Whole electrons as constraints: the dicyanamide ion (C₂N₃⁻) as the C1–N1 bond stretches, (6e, 6o)

The model geometry is planar C2v, with these bond lengths in Å: C1–N1, C2–N3 1.16; C1–N2, C2–N2 1.26. Angles: N1–C1–N2 180°, N2–C2–N3 180°, C2–N2–C1 141°. From there C1–N1 is set to r = 1.16, 2.3, 2.9 and 3.7 Å, the pieces moving rigidly. At each point H is the Coulomb Hamiltonian of 6 electrons in the 6 active orbitals of a ¹A′ CASSCF/cc-pVDZ solution, with 14 inner orbitals (12 a′, 2 a″) kept full. This finite model is defined by its integrals in double precision, and its lower bounds say nothing about the continuum.

The active orbitals are rotated to diagonalize their Löwdin population on one side of the bond, A (N1), assigned to A if that exceeds ½, and made natural within each side. At 3.7 Å, A has orbitals 1, 2 and 3 of these (Cs labels):
1 (a″): N1 2pπ
2 (a′): N1 2p
3 (a′): N1 2p
4 (a′): on C1; C1 2s 65%, C1 2p 33%
5 (a′): mixed; C1 2p 84%
6 (a″): π*(C1–N2); C1 2p 72%, N2 2p 15%, non-valence 10%

E(r) is H's lowest singlet eigenvalue, in millihartree (mEh) from −239.214 hartree, and the stretching energy is E(3.7 Å) − E(1.16 Å). Do the density-matrix lower bounds share out fractions of an electron, and what does it buy to forbid that?

Energy bounds are rounded outwards (lower ones down, upper ones up). The gaps and percentages that follow come from the printed numbers.

⟨H⟩ is linear in the one- and two-electron density matrices (the moments), so its minimum under conditions that every state obeys is a lower bound, here certified in interval arithmetic. The minimizing moments are called the optimum. With annihilators a, occupations n = a†a and their total N, ⟨B†B⟩ ≥ 0 for any linear combination B of monomials aa (D), a†a† (Q) or a†a (G). For aaa (T1) or a†aa (T2), the three-electron terms cancel in ⟨B†B + BB†⟩ ≥ 0. The moments are spin-invariant, and obey the sum rules ⟨X(N − 6)⟩ = ⟨XS_z⟩ = 0 for X = 1 or a†a.

A count K, meaning a sum of occupations with integer coefficients, has integer eigenvalues, so ⟨(K − j)(K − j − 1)⟩ ≥ 0 for every whole j. This cut is linear in the moments. It says that if ⟨K⟩ has the fractional part f, then K's variance is at least f(1 − f), where G only asks for 0.

Full CI gives a numerically exact trial state Ψ, and a stretching energy of 371.901 mEh. Each lower bound below is followed by its gap to the trial energy, as a share of that. N_A counts the active electrons on A, and is listed by its mean and variance (rounded and uncertified). A ! marks a variance that no state could have.
r | E ≤ | N_A in Ψ | E ≥ by DQG | its N_A | E ≥ by DQG+T1+T2 | its N_A
1.16 Å | −0.300 | 3.408, 0.842 | −3.89 (0.97%) | 3.407, 0.821 | −0.856 (0.15%) | 3.408, 0.837
2.3 Å | 333.52 | 3.293, 0.282 | 305.4 (7.6%) | 3.329, 0.190 ! | 324.64 (2.4%) | 3.329, 0.232
2.9 Å | 369.508 | 3.037, 0.038 | 351.07 (5.0%) | 3.203, 0.037 ! | 367.964 (0.42%) | 3.073, 0.045 !
3.7 Å | 371.601 | 3.002, 0.002 | 353.97 (4.7%) | 3.196, 0.007 ! | 371.415 (0.050%) | 3.015, 0.005 !
So at 3.7 Å, DQG and DQG+T1+T2 share the charge between the sides as no state or mixture of states could.

At 3.7 Å, Ψ has the leading weights |210210⟩ 0.549, |012210⟩ 0.432, |210012⟩ 0.0084, |012012⟩ 0.0067 (digits are occupations), and the mean occupations 1.12, 1.00, 0.88, 1.97, 1.00, 0.03. The DQG optimum has 1.39, 1.03, 0.77, 1.90, 0.85, 0.05. Another singlet lies within 1 mEh of Ψ, so a difference in occupations need not be an error. A search over coefficients 0 and ±1 now adds, at first one at a time, cuts that are violated by over 0.001 (n with no arrow counts both spins). Each line describes the optimum under the cuts above it, only the first few are shown, and a sum marked ≈ was taken before rounding. From DQG, each line's cut is the best of up to six tried, except an opening one for N_A.

From DQG, where E ≥ 353.97:
K = N_A = n₁ + n₂ + n₃ has the mean 1.389 + 1.035 + 0.773 ≈ 3.196 and, from its terms' variances and covariances, the variance 0.843 + 0.050 + 0.638 + 2(−0.118 − 0.706 + 0.061) ≈ 0.007, below 0.196×0.804 = 0.158 (in Ψ, 3.002 and 0.002). Imposing ⟨(K − 3)(K − 4)⟩ ≥ 0 gives E ≥ 368.10, with 80% of the gap closed.
K = n₁↑ + n₂↑ + n₄↓ + n₅↑ + n₆↑ − n₁↓ − n₂↓ − n₄↑ − n₆↓ has the mean 0.499 and the variance 0.150, below 0.499×0.501 = 0.250 (in Ψ, 0.500 and 0.252). Imposing ⟨K(K − 1)⟩ ≥ 0 gains next to nothing.
K = n₄↑ + n₅↓ + n₆↑ − n₄↓ − n₆↓ has the mean 0.499 and the variance 0.222, below 0.499×0.501 = 0.250 (in Ψ, 0.500 and 0.251). Imposing ⟨K(K − 1)⟩ ≥ 0 gives E ≥ 369.828, with 90% of the gap closed so far.

From DQG+T1+T2, where E ≥ 371.415:
K = N_A = n₁ + n₂ + n₃ has the mean 3.0146 and the variance 0.0053, below 0.0146×0.9854 = 0.0144 (in Ψ, 3.0024 and 0.0025). Imposing ⟨(K − 3)(K − 4)⟩ ≥ 0 gives E ≥ 371.557, with 76% of the gap closed.

At 2.3 Å, the orbitals are 1 [N1 2pπ, a″], 2 [N1 2p, a′], 3 [N1 2p, a′], 4 [on C1, a′], 5 [mixed, a′] and 6 [π*(C1–N2), a″], with the first 3 on A. Ψ has the leading weights |210210⟩ 0.312, |111111⟩ 0.206, |211110⟩ 0.156, |120201⟩ 0.105, and the mean occupations 1.55, 1.22, 0.53, 1.52, 0.76, 0.42. The DQG optimum has 1.55, 1.21, 0.57, 1.51, 0.76, 0.40.

From DQG, where E ≥ 305.4:
K = N_A = n₁ + n₂ + n₃ has the mean 1.553 + 1.211 + 0.565 ≈ 3.329 and, from its terms' variances and covariances, the variance 0.337 + 0.226 + 0.367 + 2(−0.085 − 0.192 − 0.092) ≈ 0.190, below 0.329×0.671 = 0.221 (in Ψ, 3.293 and 0.282). Imposing ⟨(K − 3)(K − 4)⟩ ≥ 0 gives E ≥ 306.1, with 2.5% of the gap closed.
K = n₂ + n₅ has the mean 1.972 and the variance 0.007, below 0.972×0.028 = 0.027 (in Ψ, 1.986 and 0.047). Imposing ⟨(K − 1)(K − 2)⟩ ≥ 0 gives E ≥ 306.2, with 2.8% of the gap closed so far.

The lower bounds after up to 27 such cuts each (at most 12 a round), with the share of each gap that the cut for N_A alone closes, and that all of them close (– if the search found none violated by over 0.001, or there was no gap):
r | DQG and cuts | N_A alone | all cuts | DQG+T1+T2 and cuts | N_A alone | all cuts
1.16 Å | −3.89 (0.97%) | – | – | −0.856 (0.15%) | – | –
2.3 Å | 306.2 (7.3%) | 2.5% (E ≥ 306.1) | 2.8% | 324.64 (2.4%) | – | –
2.9 Å | 362.85 (1.8%) | 62% (E ≥ 362.47) | 64% | 368.745 (0.21%) | 51% (E ≥ 368.745) | 51%
3.7 Å | 370.648 (0.26%) | 80% (E ≥ 368.10) | 95% | 371.557 (0.012%) | 76% (E ≥ 371.557) | 76%

At 3.7 Å, DQG with cuts (7.0 s, the whole search included) is still looser than DQG+T1+T2 without (1.5 s). In this orbital space the stretching energy is at least 353.97 − (−0.300) = 354.27 mEh by DQG, and at least 371.557 − (−0.300) = 371.857 by DQG+T1+T2 and cuts.